Lehmann's bounds on two ³B₂ levels of He₃H⁵⁺ (T shape, R = 1.25 bohr)

Two electrons move in the continuum around fixed nuclei: He(1), He(2) and He(3) are each a distance R from H, with He(1) and He(2) opposite and He(3) at right angles to them, where R = 1.25. In atomic units Ĥ = h₁ + h₂ + 1/r₁₂, with h = −∇²/2 − 1/r_H − 2/r_He(1) − 2/r_He(2) − 2/r_He(3). Energies omit the nuclear repulsion, 3·2/1.25 + 2·4/1.768 + 4/2.5 ≈ 10.925. The point group is C2v, with H at (0, 0, −0.36), He(1) at (0, 1.25, −0.36), He(2) at (0, −1.25, −0.36) and He(3) at (0, 0, 0.89). In the sector ³B₂ (transforming like y), the levels are E₀ ≤ E₁ ≤ …, with each multiplet counted once. Enclose the lowest few together.

Energy bounds are rounded outwards (lower ones and ρ down, upper ones up), and certified gaps are rounded up. The height above E₀ and its percentage come from the printed bounds.

The states of h below −1.95 are counted by the eigenvalues above 1 of its Birman–Schwinger kernel. Expanding that in 1540 Sturmians, with a bound on the rest, shows that eigenvalue number 13 is at most 0.962, so there are only 12: 6×a₁ + 3×b₂ + 2×b₁ + a₂. Gaussian orbitals |i⟩ approximate those, and 2×b₁ + 2×b₂ + 3×a₁ + a₂ more, marked °, allow for correlation. Bounds on their residuals prove h ≥ Σ eᵢ|i⟩⟨i| − 1.95(1 − P), where P projects on all 20. These are the main ones used below, with their radius about the centre of charge, their mean inverse distance from each kind of centre (which shows where they sit) and their e:

orbital | √⟨r²⟩ | ⟨1/r_H⟩ | ⟨1/r_He(1)⟩ | ⟨1/r_He(3)⟩ | e
1a₁ | 1.04 | 1.19 | 0.84 | 1.32 | −5.537
1b₂ | 1.41 | 0.84 | 1.28 | 0.61 | −4.671
2a₁ | 1.31 | 0.85 | 0.90 | 1.49 | −4.463
3a₁ | 1.46 | 1.25 | 0.91 | 0.68 | −3.347
2b₂ | 1.8 | 0.61 | 0.63 | 0.76 | −2.622
4a₁ | 2.0 | 0.70 | 0.56 | 0.59 | −2.542
3b₂ | 2.6 | 0.51 | 0.54 | 0.43 | −2.106
4b₂° | 1.7 | 0.88 | 1.02 | 0.60 | −1.655

Without repulsion a configuration has its bare energy, the sum of its e. A state with an electron outside P is only known to lie above −5.537 − 1.95 = −7.487, a ceiling on every bound from these orbitals. Bazley's projection restores part of the repulsion: by Cauchy–Schwarz, 1/r₁₂ is at least the operator that is (Q r₁₂ Q)⁻¹ on a set Q of configurations and 0 elsewhere, so that replacement lowers every level.

Alone in Q, a configuration is lifted by 1/⟨r₁₂⟩, which is less than its true ⟨1/r₁₂⟩, while the others stay at their bare energies. The lowest few are:

sector | configuration | bare | ⟨r₁₂⟩ | bare + 1/⟨r₁₂⟩ | ⟨1/r₁₂⟩
³B₂ | 1a₁ 1b₂ | −5.537 − 4.671 = −10.208 | 1.928 | −9.69 | 0.584
³B₂ | 1b₂ 2a₁ | −4.671 − 4.463 = −9.134 | 2.086 | −8.65 | 0.538
³B₂ | 1a₁ 2b₂ | −5.537 − 2.622 = −8.159 | 1.921 | −7.64 | 0.611
³B₂ | 1b₂ 3a₁ | −4.671 − 3.347 = −8.018 | 2.060 | −7.53 | 0.611
³B₂ | 1a₁ 3b₂ | −5.537 − 2.106 = −7.643 | 2.649 | −7.27 | 0.452
³B₂ | 1b₂ 4a₁ | −4.671 − 2.542 = −7.213 | 2.233 | −6.77 | 0.524
³B₂ | 1a₁ 4b₂° | −5.537 − 1.655 = −7.192 | 1.870 | −6.66 | 0.665

That projection supplies a ρ ≤ Eₙ. Take the lowest n Ritz functions ψ of K correlated Gaussians, with upper bounds λ and residuals r = (Ĥ − λ)ψ. If their matrix of (Ĥ − x)(Ĥ − ρ) has k negative eigenvalues, then at least k levels lie between x and ρ, so Eₙ₋ₖ > x. That is Lehmann's bound. Even with half its kinetic energy, h is certified to stay above −7.9. So with T the electrons' kinetic energy and any s > 0, Ĥ + c ≥ (T + s)/2 for c = 15.8 + s/2. Dividing the product by Ĥ + c gives a weighted bound, in which (ρ + c)μ takes the place of ‖r‖² when x is near λ, for a certified μ ≥ 2⟨r|(T + s)⁻¹|r⟩. For comparison, "one by one" estimates the gap from applying that to single functions from the top down, each taking as its ρ the better of the result for the level above and Bazley's bound on it.

³B₂ has 9·5 (a₁⊗b₂) + 4·2 (b₁⊗a₂) = 53 configurations. With Q made from the lowest orbitals:

orbitals | size of Q | E₀ ≥ | E₁ ≥ | E₂ ≥
2 | 1 | −9.690 | −9.134 | −8.159
3 | 2 | −9.687 | −8.648 | −8.159
4 | 3 | −9.670 | −8.645 | −8.159
6 | 6 | −9.666 | −8.638 | −7.643
9 | 11 | −9.664 | −8.636 | −7.643
12 | 20 | −9.658 | −8.627 | −7.629
16 | 35 | −9.653 | −8.622 | −7.626
20 | 53 | −9.651 | −8.619 | −7.606

Take n = 2, ρ = −7.606, s = 5 and c = 18.3. In brackets is each Ritz value's gap to its weighted lower bound, with both rounded outwards:

K | λ₀ | λ₁ | seconds
8 | −9.574 (0.464) | −8.539 (0.936) | 0.2
16 | −9.622 (0.161) | −8.584 (0.328) | 0.3
32 | −9.636 (0.036) | −8.600 (0.087) | 0.9
64 | −9.6393 (0.0069) | −8.603 (0.020) | 2.6
128 | −9.63981 (0.00095) | −8.6044 (0.0025) | 10
256 | −9.63988 (0.00013) | −8.60450 (0.00029) | 45

At K = 256, the certified gaps compare with the estimates from the matrix's diagonal alone:

level | ‖r‖²/(ρ − λ) | unweighted gap | μ(ρ + c)/(ρ − λ) | weighted gap | one by one
E₀ | 0.214/2.03388 ≈ 0.11 | 0.11 | 2.32×10⁻⁵·10.694/2.03388 ≈ 0.00012 | 0.00013 | 0.00022
E₁ | 0.278/0.99850 ≈ 0.28 | 0.28 | 2.67×10⁻⁵·10.694/0.99850 ≈ 0.00029 | 0.00029 | 0.00029

level | leading configurations (uncertified) | best enclosure | height above E₀
E₀ | 1a₁ 1b₂ 99% | [−9.64001, −9.63988] | —
E₁ | 1b₂ 2a₁ 99% | [−8.60479, −8.60450] | [1.03509, 1.03551] (±0.020%)